Inner projections for Hooke's atom

Two electrons in ℝ³ have H = ½(p₁² + p₂² + r₁² + r₂²) + V in oscillator units, with V = 0.5/r at distance r. In atomic units that is ω = 4. E is the third level with relative angular momentum 2 (a singlet) and an unexcited centre of mass.

Bounds are rounded outwards (lower ones down, upper ones up). Gaps come from the printed numbers.

Write the state as f(r) times the free r² exp(−r²/4). On f, H = 5 + K + V, and means ⟨…⟩ have the weight r⁶ exp(−r²/2). Here Krᵏ = k rᵏ − k(k + 5) rᵏ⁻², so Kr = −6/r + r, Kr² = −14 + 2r², Kr³ = −24r + 3r³ and Kr⁴ = −36r² + 4r⁴. Its levels are 0, 2, 4, 6, 8, … ⟨Krᵏ⟩ = 0 and ⟨r⟩ = μ = (16/5)√(2/π) ≈ 2.553231 give ⟨r⁻¹⟩ = (1/6)μ, ⟨r²⟩ = 7, ⟨r³⟩ = 8μ, ⟨r⁴⟩ = 63, ⟨r⁵⟩ = 80μ, ⟨r⁶⟩ = 693, ⟨r⁷⟩ = 960μ, ⟨r⁸⟩ = 9009 and ⟨r⁹⟩ = 13440μ.

Schwarz's inequality gives V ≥ |g⟩⟨g|/⟨g²/V⟩ for any g. Choosing g = (K − ε)f makes this weaker repulsion solvable: it lifts as many of K's levels above ε as the quadratic form G = ⟨fg⟩ + ⟨g²/V⟩ has negative directions. Try f = 1 − (2/7)r² + (1/63)r⁴, with Kf = 4 − (8/7)r² + (4/63)r⁴ and 1/V = r/0.5:
⟨f²⟩ = ⟨1 − (4/7)r² + (50/441)r⁴ − (4/441)r⁶ + (1/3969)r⁸⟩ = 1 − 4 + 50/7 − 44/7 + 143/63 = 8/63
⟨rf²⟩ = ⟨r − (4/7)r³ + (50/441)r⁵ − (4/441)r⁷ + (1/3969)r⁹⟩ = μ − (32/7)μ + (4000/441)μ − (1280/147)μ + (640/189)μ = (235/1323)μ.
So G ≈ 0.90704(ε − 4)² − 0.12698(ε − 4), negative from 4.000 to 4.140. Hence E − 5 ≥ 4.139.

At ε = 4.185, one of three levels must be lifted:
f = 1 + 0.02884r − 0.2405r² − 0.0388r³ + 0.02231r⁴
g ≈ −0.17304/r − 0.818 + 0.839345r − 0.277668r² + 0.045978r³ − 0.00412735r⁴ (used unrounded)
⟨fg⟩ ≈ −0.02831509
⟨g²/V⟩ ≈ 0.02831425.
G ≈ −0.00000084 < 0, so E − 5 ≥ 4.185. Bazley's projection on 3, 4, 8, 16 and 32 of K's eigenfunctions gives 4.155, 4.174, 4.1838, 4.18506 and 4.185218.

Building f from the first n of 1, r, r², …, with Rayleigh–Ritz in the same, encloses E − 5. Gaps are relative to V's shift of this level, about 0.185.
n | lower | upper | gap | time
6 | 4.1852407 | 4.1852420 | 0.00070% | 20 ms
8 | 4.18524187665 | 4.18524187713 | 2.6×10⁻⁷% | 30 ms
So 9.18524187665 ≤ E ≤ 9.18524187713.